Weighted clusters for the mixed-spin (1, 1/2) Heisenberg model on the bond-decorated Union Jack lattice, J = (1, 1, 1)

Spins 1 (A and B sites) and 1/2 (C and D sites) sit on the infinite Union Jack lattice with an extra site on every bond. Its 2D cell has eight sites (A, B, C1, C2, D1 to D4), and C1(−1,0) is C1 shifted by (−1,0) cells. Each cell's twelve bonds form three symmetry classes:
class 1, J₁ = 1: A–C1, A–C1(−1,0), A–C2, A–C2(0,1) (making a connected net)
class 2, J₂ = 1: A–D1, A–D2, A–D3, A–D4(−1,−1) (making four-arm stars)
class 3, J₃ = 1: B–D1, B–D2(0,1), B–D3(1,0), B–D4 (making four-arm stars)
H = Σ J Sᵢ·Sⱼ counts each bond once, with ħ = 1. Bound the ground-state energy per site, e.

Bounds are rounded outwards (lower ones down, upper ones up). Unless stated otherwise, gaps and percentages come from the printed numbers.

Let c₁, c₂, c₃ be the means of ⟨S·S⟩ over each class. Then e = 0.5 c₁ + 0.5 c₂ + 0.5 c₃. Adding angular momenta shows 4c₃ ≥ −3 on a four-arm star (B, D1, D4, D2(0,1), D3(1,0)) and 4c₁ + 4c₂ ≥ −5 on an eight-arm star. Multiplying by 0.125 and 0.125 and summing gives e ≥ −1.0000.

Any state bounds e from above. These repeat a unit along the given cell vectors, perhaps with commuting or disjoint gates on top, so that interval arithmetic can evaluate them on the infinite lattice.
optimized unit | repeated by | e ≤
eight unentangled spins | (1,0) (0,1) | −0.75 + 10⁻⁶
eight spins with 12 commuting gates exp(−iθSᶻSᶻ), one a bond, in local axes | (1,0) (0,1) | −0.9103
one 13-site and one 11-site cluster | (1,1) (1,−2) | −0.8784
one 13-site and one 11-site cluster joined by four 4-site and one 3-site gate | (1,1) (1,−2) | −0.9263

For Anderson's cluster bound, spread one cell's total couplings, 4 for c₁, 4 for c₂ and 4 for c₃, over the matching terms in a cluster, to make an operator W. Averaged over its symmetry copies, ⟨W⟩ = 8e in the ground state, so e ≥ λ/8 for its lowest eigenvalue λ. The weights can be tuned, and other terms added with weights that cancel over equivalent places, since neither changes that average. These are five of 38 clusters tried with tuned weights, each the best trade-off of bound and simplicity in its size range, except III, picked as a weaker contrast:
I, D1 with its two neighbours and four further sites: D1, A, B, C1, C2(0,1), C2, C1(−1,0)
II, D1 with its two neighbours and six further sites: D1, A, B, D4(−1,−1), D4, C1, C2(0,1), C2, C1(−1,0)
III, C1 with its two neighbours and eight further sites: C1, A, A(1,0), C1(1,0), C1(−1,0), D1, D2, D3(1,0), D4(0,−1), B, B(0,−1)
IV, D1 with its two neighbours and nine further sites: D1, A, B, D4, C1, C2(0,1), D2, D3, D2(0,1), D3(1,0), C2, C1(−1,0)
V, D1 with its two neighbours and ten further sites: D1, A, B, D4(−1,−1), D4, C1, C2(0,1), D2, D3, D2(0,1), D3(1,0), C2, C1(−1,0)

The table has certified lower bounds on e, with the number of free weights in brackets. The gap is from a row's best bound to the best trial state's energy, relative to that energy's magnitude, 0.9263.
cluster | sites | bonds by class | equal weights | tuned weights | added pair terms | added four-site terms | gap | seconds
I | 7 | 4+1+1 | −1.0942 | −1.0942 (1) | −1.0942 (3) | −1.0942 (8) | 18% | <0.1
II | 9 | 4+2+2 | −1.1041 | −1.0573 (3) | −1.0484 (7) | −1.0483 (33) | 13% | 0.3
III | 11 | 4+4+4 | −1.0917 | −1.0721 (1) | none free | none free | 16% | 0.7
IV | 12 | 4+3+4 | −1.0058 | −0.9936 (4) | −0.9759 (14) | not run | 5.4% | 1
V | 13 | 4+4+4 | −0.9886 | −0.9800 (5) | −0.9579 (19) | not run | 3.4% | 7
On V, tuned weights close 14% of the gap from −0.9886 and added pair terms 35%. The 9 sites of II beat the 11 of III by 0.0238.

Number the sites of V from 1 to 13. Each row's terms share its weight evenly.
for | terms | equal weight | mean in a ground state of that W | tuned weight
c₁ | 2–6, 2–7 | 2 | −0.630 | 2
c₁ | 2–12, 2–13 | 2 | −0.630 | 2
c₂ | 1–2 | 1 | −0.536 | 1.6
c₂ | 2–4 | 1 | −0.630 | 0.8
c₂ | 2–8, 2–9 | 2 | −0.630 | 1.6
c₃ | 1–3 | 1 | −0.625 | 1.6
c₃ | 3–5 | 1 | −0.779 | 0.8
c₃ | 3–10, 3–11 | 2 | −0.779 | 1.6
Equal weights let c₃ be −0.779 on 3–5 but −0.625 on the equivalent 1–3. Tuning gives these two terms the weights 0.80 and 1.6, and both means become −0.734 in a mixture of the tuned W's lowest states. For total Sᶻ = 3/2, 5/2, 7/2, 9/2, 11/2, W's lowest levels are −7.8397, −7.8397, −7.8397, −6.0132, −3.3540, and no other sector goes below the least of them. With these rounded weights, interval Cholesky factorization proves W ≥ −7.8397, so e ≥ −0.9800.

That optimum still tells apart operators that the lattice makes equivalent. Added terms equalize the sets (a), (b) and (c) in turn, each the best of up to four tried, using eight of the 14 further free weights.
set | added terms | mean just before its turn | weight
(a) | S·S on 1–6, 1–7 | 0.209 | 1.583
(a) | S·S on 4–12, 4–13 | 0.249 | 0.605
(a) | S·S on 6–8, 7–9 | 0.249 | 0.658
(a) | S·S on 6–11, 7–10 | 0.206 | −3.698
(a) | S·S on 8–12, 9–13 | 0.249 | 0.852
(b) | S·S on 1–8, 1–9 | 0.202 | −0.513
(b) | S·S on 4–8, 4–9 | 0.250 | 0.513
(c) | S·S on 1–12, 1–13 | 0.213 | −1.442
(c) | S·S on 4–6, 4–7 | 0.237 | 0.552
(c) | S·S on 6–9, 7–8 | 0.226 | 0.397
(c) | S·S on 8–13, 9–12 | 0.226 | 0.493
The eight earlier weights are now 2.166, 1.834, 1.258, 0.955, 1.787, 1.283, 0.745, 1.972. With this rounding, W ≥ −7.7072, so e ≥ −0.9634, a gain of 0.0166. With unrounded weights, the three steps bring 77%, 13% and 10% of the gain. The table's −0.9579 comes from a separate certificate, with all 19 free weights tuned to seven decimals.

The best lower bound is the table's entry for V with added pair terms, whose certificate isn't printed. So −0.9579 ≤ e ≤ −0.9263, which is 0.1763 to 0.2079 below the unentangled state's −0.75. Quantum Monte Carlo on 800 sites at temperature 1/20 gives an uncertified −0.9387 ± 0.0002, 61% of the way from the lower bound to the upper.
uncertified mean | optimum of cluster V | best trial state | difference × coefficient in e
c₁ | −0.6287 | −0.6096 | 0.0096
c₂ | −0.5687 | −0.5359 | 0.0164
c₃ | −0.7184 | −0.7072 | 0.0056
The last column adds up to 0.0316, which is cluster V's gap.

Retuning cluster IV, without added terms, at other values of J₂ gives these bounds, beside its uncertified means:
J₂ | e ≥ | c₁ | c₂ | c₃
0.25 | −0.7899 | −0.73 | −0.41 | −0.75
0.5 | −0.8483 | −0.70 | −0.52 | −0.74
0.75 | −0.9175 | −0.66 | −0.58 | −0.73
1.25 | −1.0745 | −0.60 | −0.66 | −0.72
1.5 | −1.1591 | −0.58 | −0.69 | −0.71
2 | −1.3360 | −0.53 | −0.72 | −0.69
Used as a trial state at another J₂, the original ground state has energy e + (0.5 c₂)(J₂ − 1), which can't be below that row's bound. Since e ≤ −0.9263, J₂ = 2 gives c₂ ≥ (−1.3360 + 0.9263)/0.5 ≥ −0.820 and J₂ = 0.25 gives c₂ ≤ (−0.7899 + 0.9263)/(−0.375) ≤ −0.363.